The low levels of Be₂He₂H₂¹³⁺ as a piece of the face-centred cubic lattice

Nuclei 1–6, of charges 1, 4, 2, 2, 4, 1, are fixed at (0,0,1), (1,0,0), (2,0,1), (2,1,0), (3,1,1) and (4,1,0), in units of 0.5/√2. An electron in ℝ³, at distances r₁, …, r₆ from them, has H = −½Δ − 1/r₁ − 4/r₂ − 2/r₃ − 2/r₄ − 4/r₅ − 1/r₆ in atomic units. Which levels lie below −12.5, and in what order?

Bounds are rounded outwards (lower ones down, upper ones up). Gaps come from the printed bounds.

The point group Ci makes the sites within {1,6}, {2,5} and {3,4} equivalent. Its 2 symmetry sectors are named here by a function that belongs to each, about the centroid, (s) being the invariant one. The second level of (s) is called 2(s). One s orbital on each of the 6 sites spans 3×(s) and 3×(x), and the 18 p orbitals span 9×(s) and 9×(x).

The table gives the distances Rᵢⱼ and, from their unrounded values, the potential of the other charges Zⱼ and ⟨H⟩ (rounded up) in each nucleus's own 1s orbital.
site | to 1 | to 2 | to 3 | to 4 | to 5 | to 6 | Σ Zⱼ/Rᵢⱼ | 1s energy
1 | 0 | 0.5 | 0.707 | 0.866 | 1.12 | 1.5 | 17.4 | −10.6
2 | 0.5 | 0 | 0.5 | 0.5 | 0.866 | 1.12 | 15.5 | −22.9
3 | 0.707 | 0.5 | 0 | 0.5 | 0.5 | 0.866 | 22.6 | −18.8

By Birman–Schwinger, the levels below −(5)²/2 are as many as the eigenvalues above 5 of Σ ZᵢPᵢₙ/n, where Zᵢ is site i's charge and Pᵢₙ projects on its shell n of Sturmians (hydrogen orbitals with exponent 5) in the inner product of −½Δ + 12.5. Past shell N, replacing 1/n by 0 can only lower that count, and by 1/(N+1) only raise it. The larger count is finite once 14/(N+1) < 5, from N = 2 on. Interval arithmetic gives these numbers of levels in each sector, and of states in all:
N | (s) | (x) | states | time
2 | 1–6 | 0–7 | 1–13 | 10 ms
3 | 1–3 | 2–3 | 3–6 | 20 ms
4 | 1–2 | 3 | 4–5 | 20 ms
6 | 2 | 3 | 5 | 80 ms
So exactly 5 states, not counting spin, lie below −12.5.

Moving the exponent from 5 until a count changes encloses each level E.
level | N=4 (0.1 s) | N=6 (0.2 s) | N=9 (2.5 s) | functions | last gap/(−E)
1(s) | [−26.5, −25.1] | [−26.21, −25.85] | [−26.12, −26.00] | 855 | 0.5%
2(s) | [−14.9, −11.4] | [−14.08, −13.26] | [−13.88, −13.67] | 855 | 2%
1(x) | [−22.5, −19.3] | [−21.82, −20.99] | [−21.62, −21.36] | 855 | 1%
2(x) | [−16.02, −15.01] | [−15.87, −15.69] | [−15.835, −15.801] | 855 | 0.2%
3(x) | [−14.58, −13.80] | [−14.47, −14.35] | [−14.449, −14.430] | 855 | 0.1%
Of 6 pairs of levels in different sectors, these columns order 5, 6 and 6. N = 9 proves 1(s) < 1(x) < 2(x) < 3(x) < 2(s).

The first excitation, to 1(x), costs between 4.38 and 4.76.

With all lengths times 2, N = 9 gives 1(s) in [−16.52, −15.96], 1(x) in [−16.08, −15.30], 2(x) in [−11.302, −11.217], 3(x) in [−9.805, −9.763] and 2(s) in [−12.61, −12.12]. So on the way 2(x) crosses 2(s) and 3(x) crosses 2(s).